Two equal rooms joined by two doors

The hard box 0 < x < 6, 0 < y < 5 has a thin hard wall at x = 3, open for 0 < y < 1 and 3 < y < 4. Bound the lowest levels of the continuum −∇².

Bounds, including those on the lowest level's shift, are rounded outwards (lower ones down, upper ones up). Gaps and the shift come from the printed numbers.

Without the wall, the first levels are 61π²/900 = 0.6689 and 34π²/225 = 1.491407. With the doors shut, the first is 34π²/225 = 1.491407. At energy E, the mode sin qy with q = mπ/5 has κ = √(q² − E), and with unit value at the wall and zero at both ends, its slope drops there by D = 2κ coth 3κ.

Weinstein's method lowers the levels by relaxing ψ = 0 on the wall to the single condition ∫gψ dy = 0. Take g = 5 on (1, 1.25), 5 on (1.25, 2.75), 12 on (2.75, 3), 9 on (4, 4.25) and 2 on (4.25, 5), so that G = ∫g sin qy dy = [5 cos(q) + 7 cos(11q/4) − 12 cos(3q) + 9 cos(4q) − 7 cos(17q/4) − 2 cos(5q)]/q. At E = 1.38:

m | κ | D | G | G²/D ≤
1 | 0.99258i | −12.007 | 12.1183 | −12.23
2 | 0.4462 | 1.024 | 1.005 | 0.99
3 | 1.474 | 2.949 | −1.167 | 0.47
4 | 2.222 | 4.444 | −3.664 | 3.03
5 | 2.9137 | 5.827 | 2.578 | 1.15
6 | 3.582 | 7.164 | −3.844 | 2.07
7 | 4.2384 | 8.477 | −1.625 | 0.32
8 | 4.8873 | 9.775 | 3.951 | 1.60
9 | 5.532 | 11.06 | −1.347 | 0.17
11 | 6.811 | 13.62 | 1.818 | 0.25

The modes that the table skips have G = 0. The later terms add at most 1.87, for a total of at most −0.31. A negative total means that the constraint removes the one level below E, so λ₁ ≥ 1.38. From above, let ψ solve −∇²ψ = Eψ in each room. Across the doors it is piecewise linear, with 0 at the ends and 1 at 0.5 and 3 at 3.5. Its transform is F = [4 sin(q/2) − 2 sin(q) − 6 sin(3q) + 12 sin(7q/2) − 6 sin(4q)]/q². At E = 1.43:

m | κ | D | F | F²D ≤
1 | 1.017456i | −22.746 | 1.3568 | −41.87
2 | 0.3862 | 0.9413 | −1.096 | 1.14
3 | 1.457 | 2.915 | 0.806 | 1.90
4 | 2.2106 | 4.421 | 1.188 | 6.24
5 | 2.905 | 5.810 | −0.8106 | 3.82
6 | 3.5752 | 7.1504 | 1.0000 | 7.16
7 | 4.2325 | 8.465 | 0.570 | 2.76
8 | 4.882 | 9.764 | −0.649 | 4.12
9 | 5.527 | 11.05 | 0.6677 | 4.93
11 | 6.8073 | 13.615 | −0.4470 | 2.73

The modes that the table skips have F = 0. The later terms add at most 3.58, for a total of at most −3.49. This has the sign of ∫|∇ψ|² − Eψ², so λ₁ ≤ 1.43. With several functions of each kind the sums become matrices, whose negative eigenvalues count the levels. The first row below starts afresh, with a constant g on each piece of wall and a single hat function in each door, and later rows subdivide these, most finely near the wall's tips. Levels that the first row already fixes to within 0.05% are left out.

functions g, ψ | λ₁ | λ₃ | λ₅ | λ₁'s gap/shift | time
2, 2 | 1.32 to 1.43 | 2.15 to 2.57 | 3.88 to 4.41 | 116% | 80 ms
9, 5 | 1.385 to 1.410 | 2.499 to 2.538 | 4.20 to 4.33 | 26% | 0.1 s
16, 12 | 1.3937 to 1.3997 | 2.512 to 2.523 | 4.244 to 4.274 | 6.3% | 0.1 s
33, 29 | 1.39636 to 1.39682 | 2.517 to 2.519 | 4.257 to 4.260 | 0.49% | 0.3 s

The shift of λ₁ from the shut room is 0.09458 to 0.09505, and the table divides by the first. This shift is also the splitting from the lowest odd state, since that ignores the doors.